Critical couplings of the well (1 + r²)/(1 + r)⁵, from Birman–Schwinger traces

In the continuum in three dimensions, H = −∇² − g v(r) (ħ = 1, mass ½), with v(r) = (1 + r²)/(1 + r)⁵. Bound states with ℓ = 0 appear at couplings g₁ < g₂ < …. Bound the first two from the sums Tₙ = Σⱼ gⱼ⁻ⁿ, then repeat for v multiplied by 1/(1 + r)² and for v multiplied by r/(1 + r).

Bounds are rounded outwards (lower ones down, upper ones up). Percentages come from the printed numbers.

At zero energy the reduced radial function obeys f″ = −g v f. Starting from f(∞) = 1, it is regular when the Jost function D(g), its value at r = 0, vanishes. With y = 1 + r and f = Σ(−g)ⁿfₙ, f₀ = 1, the step from v fₙ to fₙ₊₁ turns y^(−p) into y^(2−p)/((p − 1)(p − 2)). With D = Σ(−g)ⁿdₙ:

v f₀ = 1/y³ − 2/y⁴ + 2/y⁵
f₁ = 1/(2y) − 1/(3y²) + 1/(6y³)
d₁ = 1/2 − 1/3 + 1/6 = 1/3 ≈ 0.3333333
v f₁ = 1/(2y⁴) − 4/(3y⁵) + 11/(6y⁶) − 1/y⁷ + 1/(3y⁸)
f₂ = 1/(12y²) − 1/(9y³) + 11/(120y⁴) − 1/(30y⁵) + 1/(126y⁶)
d₂ = 1/12 − 1/9 + 11/120 − 1/30 + 1/126 = 97/2520 ≈ 0.03849206
v f₂ = 1/(12y⁵) − 5/(18y⁶) + 173/(360y⁷) − 79/(180y⁸) + 65/(252y⁹) − 26/(315y¹⁰) + 1/(63y¹¹)
f₃ = 1/(144y³) − 1/(72y⁴) + 173/(10800y⁵) − 79/(7560y⁶) + 65/(14112y⁷) − 13/(11340y⁸) + 1/(5670y⁹)
d₃ = 1/144 − 1/72 + 173/10800 − 79/7560 + 65/14112 − 13/11340 + 1/5670 = 7177/3175200 ≈ 0.002260330
v f₃ = 1/(144y⁶) − 1/(36y⁷) + 623/(10800y⁸) − 332/(4725y⁹) + 6767/(117600y¹⁰) − 1985/(63504y¹¹) + 3709/(317520y¹²) − 1/(378y¹³) + 1/(2835y¹⁴)
f₄ = 1/(2880y⁴) − 1/(1080y⁵) + 89/(64800y⁶) − 83/(66150y⁷) + 6767/(8467200y⁸) − 397/(1143072y⁹) + 3709/(34927200y¹⁰) − 1/(49896y¹¹) + 1/(442260y¹²)
d₄ ≈ 0.00008033263
d₅ ≈ 1.912841×10⁻⁶, d₆ ≈ 3.263446×10⁻⁸

Decimals are shown rounded, and later steps use unrounded values. D is the determinant Π(1 − g/gⱼ) of a positive kernel, so T₁ = d₁, T₂ = d₁T₁ − 2d₂, and so on by Newton's identities:

T₂ = 1/9 − 97/1260 = 43/1260 ≈ 0.03412698
T₃ = 43/3780 − 97/7560 + 7177/1058400 = 1879/352800 ≈ 0.005325964
T₄ = 1879/1058400 − 4171/3175200 + 7177/9525600 − 2626223/8172964800 ≈ 0.0008938160
T₅ ≈ 0.0001528563, T₆ ≈ 0.00002628599

Positivity means Tₙ^(−1/n) < g₁ < Tₙ₋₁/Tₙ. By Bonferroni's inequalities, the first zero of D cut off at order n is a lower bound for odd n and an upper one for even n. A validated node count gives 5.80049 < g₁ < 5.80050, and brackets give each printed bound's relative error, from the middle of that interval.

n | Tₙ^(−1/n) | Tₙ₋₁/Tₙ | zero at order n
1 | 3.00 (48%) | none | 3.00 (48%)
2 | 5.41 (6.7%) | 9.77 (68%) | none
3 | 5.726 (1.3%) | 6.41 (11%) | 5.11 (12%)
4 | 5.783 (0.30%) | 5.96 (2.7%) | 6.04 (4.1%)
5 | 5.7961 (0.076%) | 5.848 (0.82%) | 5.782 (0.32%)
6 | 5.7993 (0.021%) | 5.816 (0.27%) | 5.8020 (0.026%)

Four traces also define a 2×2 Ritz problem, (T₁ − gT₂)(T₃ − gT₄) = (T₂ − gT₃)², or g² − 54.35669g + 285.7129 = 0. Its roots G₁ ≈ 5.8957 and G₂ ≈ 48.461 give g₁ ≤ 5.896, 1.7 times closer than T₃/T₄, and g₂ ≤ 48.5. Taking G₂⁻⁴ ≈ 1.81×10⁻⁷ out of T₄ raises that trace's bound from 5.78346 to g₁ ≥ 5.78375, which removes 1.7% of its error. Taking G₁⁻² ≈ 0.028769 out of T₂ gives g₂ ≥ 13.6, which is 24% below the node count's g₂ ≈ 17.875.

For v multiplied by 1/(1 + r)²:
v f₀ = 1/y⁵ − 2/y⁶ + 2/y⁷
f₁ = 1/(12y³) − 1/(10y⁴) + 1/(15y⁵)
d₁ = 1/12 − 1/10 + 1/15 = 1/20 = 0.05
v f₁ = 1/(12y⁸) − 4/(15y⁹) + 13/(30y¹⁰) − 1/(3y¹¹) + 2/(15y¹²)
f₂ = 1/(504y⁶) − 1/(210y⁷) + 13/(2160y⁸) − 1/(270y⁹) + 1/(825y¹⁰)
d₂ = 1/504 − 1/210 + 13/2160 − 1/270 + 1/825 = 89/118800 ≈ 0.0007491582
v f₂ = 1/(504y¹¹) − 11/(1260y¹²) + 59/(3024y¹³) − 191/(7560y¹⁴) + 409/(19800y¹⁵) − 73/(7425y¹⁶) + 2/(825y¹⁷)
f₃ = 1/(45360y⁹) − 1/(12600y¹⁰) + 59/(399168y¹¹) − 191/(1179360y¹²) + 409/(3603600y¹³) − 73/(1559250y¹⁴) + 1/(99000y¹⁵)
d₃ = 3449/648648000 ≈ 5.317214×10⁻⁶
d₄ ≈ 2.191441×10⁻⁸
T₂ = 1/400 − 89/59400 = 119/118800 ≈ 0.001001684
T₃ = 119/2376000 − 89/2376000 + 3449/216216000 = 6179/216216000 ≈ 0.00002857790
T₄ ≈ 1.4288952×10⁻⁶ − 7.504195×10⁻⁷ + 2.658607×10⁻⁷ − 8.76576×10⁻⁸ ≈ 8.566788×10⁻⁷
Then g² − 342.9843g + 10272.33 = 0, so 32.870 ≤ g₁ ≤ 33.16 and, from T₂, 104 ≤ g₂ ≤ 310.

For v multiplied by r/(1 + r):
v f₀ = 1/y³ − 3/y⁴ + 4/y⁵ − 2/y⁶
f₁ = 1/(2y) − 1/(2y²) + 1/(3y³) − 1/(10y⁴)
d₁ = 1/2 − 1/2 + 1/3 − 1/10 = 7/30 ≈ 0.2333333
v f₁ = 1/(2y⁴) − 2/y⁵ + 23/(6y⁶) − 41/(10y⁷) + 79/(30y⁸) − 16/(15y⁹) + 1/(5y¹⁰)
f₂ = 1/(12y²) − 1/(6y³) + 23/(120y⁴) − 41/(300y⁵) + 79/(1260y⁶) − 2/(105y⁷) + 1/(360y⁸)
d₂ = 1/12 − 1/6 + 23/120 − 41/300 + 79/1260 − 2/105 + 1/360 = 19/1050 ≈ 0.01809524
v f₂ = 1/(12y⁵) − 5/(12y⁶) + 41/(40y⁷) − 309/(200y⁸) + 2477/(1575y⁹) − 199/(175y¹⁰) + 2453/(4200y¹¹) − 529/(2520y¹²) + 31/(630y¹³) − 1/(180y¹⁴)
f₃ = 1/(144y³) − 1/(48y⁴) + 41/(1200y⁵) − 103/(2800y⁶) + 2477/(88200y⁷) − 199/(12600y⁸) + 2453/(378000y⁹) − 529/(277200y¹⁰) + 31/(83160y¹¹) − 1/(28080y¹²)
d₃ = 265063/378378000 ≈ 0.0007005243
d₄ ≈ 0.00001624908
T₂ = 49/900 − 19/525 = 23/1260 ≈ 0.01825397
T₃ = 23/5400 − 19/4500 + 265063/126126000 = 809203/378378000 ≈ 0.002138610
T₄ ≈ 0.0004990090 − 0.0003303099 + 0.0001634557 − 0.00006499631 ≈ 0.0002671585
Then g² − 76.88136g + 547.1108 = 0, so 7.822 ≤ g₁ ≤ 7.936 and, from T₂, 20.5 ≤ g₂ ≤ 69.0.

In these two cases node counts give g₁ ≈ 32.905 and 7.8378, and g₂ ≈ 129.35 and 26.441, so g₂/g₁ goes from 3.08 to 3.93 and 3.37. Bargmann's 1/T₁ now falls short of g₁ by 39% and 45%, and T₂^(−1/2) by 4.0% and 5.6%.